The Ising ferromagnet in a field on a two-dimensional net with coordination 3, 4 and 5, from its Lee–Yang zeros

The infinite net has sites A to E in each cell (r₁,r₂). The bonds are A–A(0,1), A–B, A–D, A–D(0,−1), B–E, B–E(0,−1), C–C(0,1), C–D, C–E(−1,0), E–E(0,1) and their translates, where a bare letter means cell 0. Relative to all spins up, each bond of unlike spins has weight u = e^(−2βJ) = 1/2, and each down spin z = e^(−2βh) = 1/3. Bound p = lim (ln Z)/N per site.

Bounds, including that on the zeros' angle, are rounded outwards (lower ones down, upper ones up). Gaps come from the printed numbers.

By Lee and Yang all zeros lie at z = e^(iθ), so p is the mean of g(x) = ½ ln(4/9 + (1/3)x) over x = 2 − 2cos θ in [0, 4], and g's derivatives alternate in sign. The cluster expansion p = Σ bₖzᵏ gives cₖ = ⟨cos kθ⟩ = −k bₖ, and then ⟨x⟩ = 2 − 2c₁, ⟨x²⟩ = 6 − 8c₁ + 2c₂, and so on.

A cell has two sites of coordination 3, one site of coordination 4 and two sites of coordination 5, ten bonds, two triangles and one four-ring. Expanding the density of down spins on Weitz's tree of self-avoiding walks gives, per cell of five sites:
5b₁ = 2u³ + u⁴ + 2u⁵, so c₁ = −3/40
5b₂ = u⁵ + 5u⁶ − (9/2)u⁸ − u⁹ − 3u¹⁰, so c₂ = −89/2560
5b₃ = 8u⁷ + 5u⁸ − (22/3)u⁹ − 11u¹⁰ − 18u¹¹ + (10/3)u¹² + 12u¹³ + 3u¹⁴ + (20/3)u¹⁵, so c₃ ≈ −0.03051
5b₄ = 8u⁸ + 13u⁹ + (15/2)u¹⁰ − 30u¹¹ − (181/2)u¹² − 8u¹³ + 75u¹⁴ + 48u¹⁵ + (235/4)u¹⁶ − 13u¹⁷ − (85/2)u¹⁸ − 10u¹⁹ − (35/2)u²⁰, so c₄ ≈ −0.02631
5b₅ = 11u⁹ + 18u¹⁰ + 36u¹¹ − 12u¹² − 250u¹³ − 202u¹⁴ + (777/5)u¹⁵ + 402u¹⁶ + 469u¹⁷ − 113u¹⁸ − 420u¹⁹ − (964/5)u²⁰ − 212u²¹ + 65u²² + 161u²³ + 35u²⁴ + (252/5)u²⁵, so c₅ ≈ −0.02384
5b₆ = 19u¹⁰ + 28u¹¹ + 60u¹² + 55u¹³ − 401u¹⁴ − (2324/3)u¹⁵ − (705/2)u¹⁶ + 1285u¹⁷ + (8810/3)u¹⁸ + 560u¹⁹ − (4953/2)u²⁰ − 2498u²¹ − 1888u²² + 956u²³ + 2163u²⁴ + 836u²⁵ + 720u²⁶ − (964/3)u²⁷ − (1255/2)u²⁸ − 126u²⁹ − 154u³⁰, so c₆ ≈ −0.02213
The next cₖ are about −0.0204, −0.0192, −0.0183, −0.0175.

For k = 0, 1, …, the moments mₖ = ⟨xᵏ⟩ begin 1, 43/20, 8359/1280, 896771/40960, then about 76.8886, 277.423. The means of (4 − x)xᵏ begin 37/20, 2649/1280, 173181/40960, then about 10.6867, 30.1311. These means, and the rules and series below, use the unrounded cₖ.

A Gauss, Radau or Lobatto rule replaces the spectrum by a few weighted nodes with the same moments up to order K, fixing none, one or both ends of x's range as nodes. The others are the roots of a polynomial that is orthogonal under the weight which vanishes at those ends. The rule integrates a Hermite interpolant of g, whose remainder has one sign, so rules with a node at 0 give lower bounds and the others upper bounds.
K = 1: Lobatto gives (37/80) g(0) + (43/80) g(4) ≈ −0.188 + 0.155, so p ≥ −0.033.
   Gauss gives g(43/20), so p ≤ 0.075.
K = 2: Radau gives 0.2922 g(0) + 0.70784 g(3.0374) ≈ −0.1185 + 0.1332, so p ≥ 0.014.
   Radau gives 0.64206 g(1.1187) + 0.3579 g(4) ≈ −0.0648 + 0.1030, so p ≤ 0.039.
K = 3: Lobatto gives 0.20925 g(0) + 0.51762 g(2.0430) + 0.2731 g(4) ≈ −0.08484 + 0.03059 + 0.07857, so p ≥ 0.0243.
   Gauss, from the roots of 3126016x² − 12866872x + 7249425, gives 0.4668 g(0.6737) + 0.53322 g(3.4424) ≈ −0.0938 + 0.1240, so p ≤ 0.0302.
K = 4: Radau, from the roots of x² − 5.04747x + 5.14816, gives 0.160555 g(0) + 0.40549 g(1.4187) + 0.433958 g(3.62876) ≈ −0.065099 − 0.017491 + 0.109187, so p ≥ 0.0265.
   Radau, from the roots of x² − 3.1140x + 1.1981, gives 0.3637 g(0.4497) + 0.41839 g(2.6643) + 0.2179 g(4) ≈ −0.0946 + 0.0601 + 0.0627, so p ≤ 0.0282.

Gaps are relative to the last row's midpoint, p ≈ 0.0274, and K = 9 is skipped.
K | p ≥ | p ≤ | gap/p
5 | 0.02718 | 0.02762 | 1.6%
6 | 0.02735 | 0.02748 | 0.47%
7 | 0.027397 | 0.027433 | 0.13%
8 | 0.027410 | 0.027421 | 0.040%
10 | 0.02741526 | 0.02741622 | 0.0035%
These rules and 10 exact moments took 3 s. Up to K = 1 the lower rules don't beat the trivial p ≥ 0. The cluster expansion begins 1/40 + 89/46080 + 833/2211840 + 68969/849346560 ≈ 0.02739. Over a range of z, until the bounds grow wide, K = 8 gives:
z | p ≥ | p ≤
1/10 | 0.007684 | 0.007685
1/4 | 0.020026 | 0.020028
1/3 | 0.027410 | 0.027421
1/2 | 0.04356 | 0.04396
3/4 | 0.067 | 0.081

The magnetization is M = ⟨(8/9)/(4/9 + (1/3)x)⟩. That function's derivatives have the opposite signs, so the K = 10 rules swap sides and give 0.939071 ≤ M ≤ 0.939092. The lowest node of the upper rule for p, x = 0.1075, proves that zeros come within 0.330 radians of z = 1.